Building the Kantorovich potential of three electrons on 6 sites of a square lattice

A finite lattice model has three electrons, at most one per site. The sites are A (0,0), B (1,0), C (2,0), D (0,1), E (1,1), F (0,2):

  A B C
  D E
  F

The Coulomb pair energy 100/r is rounded to w = 100, 71, 50, 45, 35 at squared distances r² = 1, 2, 4, 5, 8. The mean occupations are ρ = A 0.6, B 0.6, C 0.7, D 0.4, E 0.4, F 0.3. A plan is a mixture of configurations (lists of occupied sites) with these means, and V is the least mean repulsion of any plan. No quantum state with these occupations has less.

The pair energies are
    B   C   D   E   F
A 100  50 100  71  50
B     100  71 100  45
C          45  71  35
D             100 100
E                  71

Given any potential u on the sites, call a configuration's repulsion minus its sum of u its net energy. If c is the lowest of the 20 net energies, averaging gives V ≥ c + Σ u_i ρ_i. Start from the Hartree potential Σ_{j≠i} w_ij ρ_j, rounded: u = A 178, B 212, C 147, D 204, E 214, F 150. The lowest is BEF, with c = 216 − 212 − 214 − 150 = −360, so V ≥ −360 + 549.1 = 189.1.

If every lowest configuration has at most k electrons in a set S, but ρ(S) > k, raising u on S by δ gains δ(ρ(S) − k), until a fuller configuration ties. Each step scans many sets for an S with a large gain. It lists the configurations that are lowest, then one that ties with them soonest and its present net energy. A site written twice counts double, and is raised by 2δ.
1. S = ABC has ρ = 1.9 but gets 1 from BEF. ACE has 2 there, at 192 − 178 − 147 − 214 = −347, so δ = 13. Now u = (191, 225, 160, 204, 214, 150), c = −373, V ≥ 200.8.
2. S = ADF has ρ = 1.3 but gets 1 from ACE, BCD, BEF. ABF has 2 there, at 195 − 191 − 225 − 150 = −371, so δ = 2. Now u = (193, 225, 160, 206, 214, 152), c = −375, V ≥ 201.4.
3. S = ACDDEFF has ρ = 3.1 but gets 3 from ABF, ACE, BCD, BEF. ACF has 4 there, at 135 − 193 − 160 − 152 = −370, so δ = 5. Now u = (198, 225, 165, 216, 219, 162), c = −390, V ≥ 201.9.
4. S = ADDEF has ρ = 2.1 but gets 2 from ABF, ACE, ACF, BCD, BEF. BDE has 3 there, at 271 − 225 − 216 − 219 = −389, so δ = 1. Now u = (199, 225, 165, 218, 220, 163), c = −392, V ≥ 202.

The lowest configurations can now be mixed into ρ, and such a plan attains the bound:
probability | configuration | repulsion | sum of u
0.3 | ACE | 50 + 71 + 71 = 192 | 584
0.3 | BCD | 100 + 71 + 45 = 216 | 608
0.2 | ABF | 100 + 50 + 45 = 195 | 587
0.1 | ACF | 50 + 50 + 35 = 135 | 527
0.1 | BDE | 71 + 100 + 100 = 271 | 663
Hence V = 0.3·192 + 0.3·216 + 0.2·195 + 0.1·135 + 0.1·271 = 202, which is 72.53 below the mean field, Σ_{i<j} w_ij ρ_i ρ_j = 274.53. Relative to that 72.53, the gap was 18% initially, 1.7% after step 1, 0.83% after step 2 and 0.14% after step 3.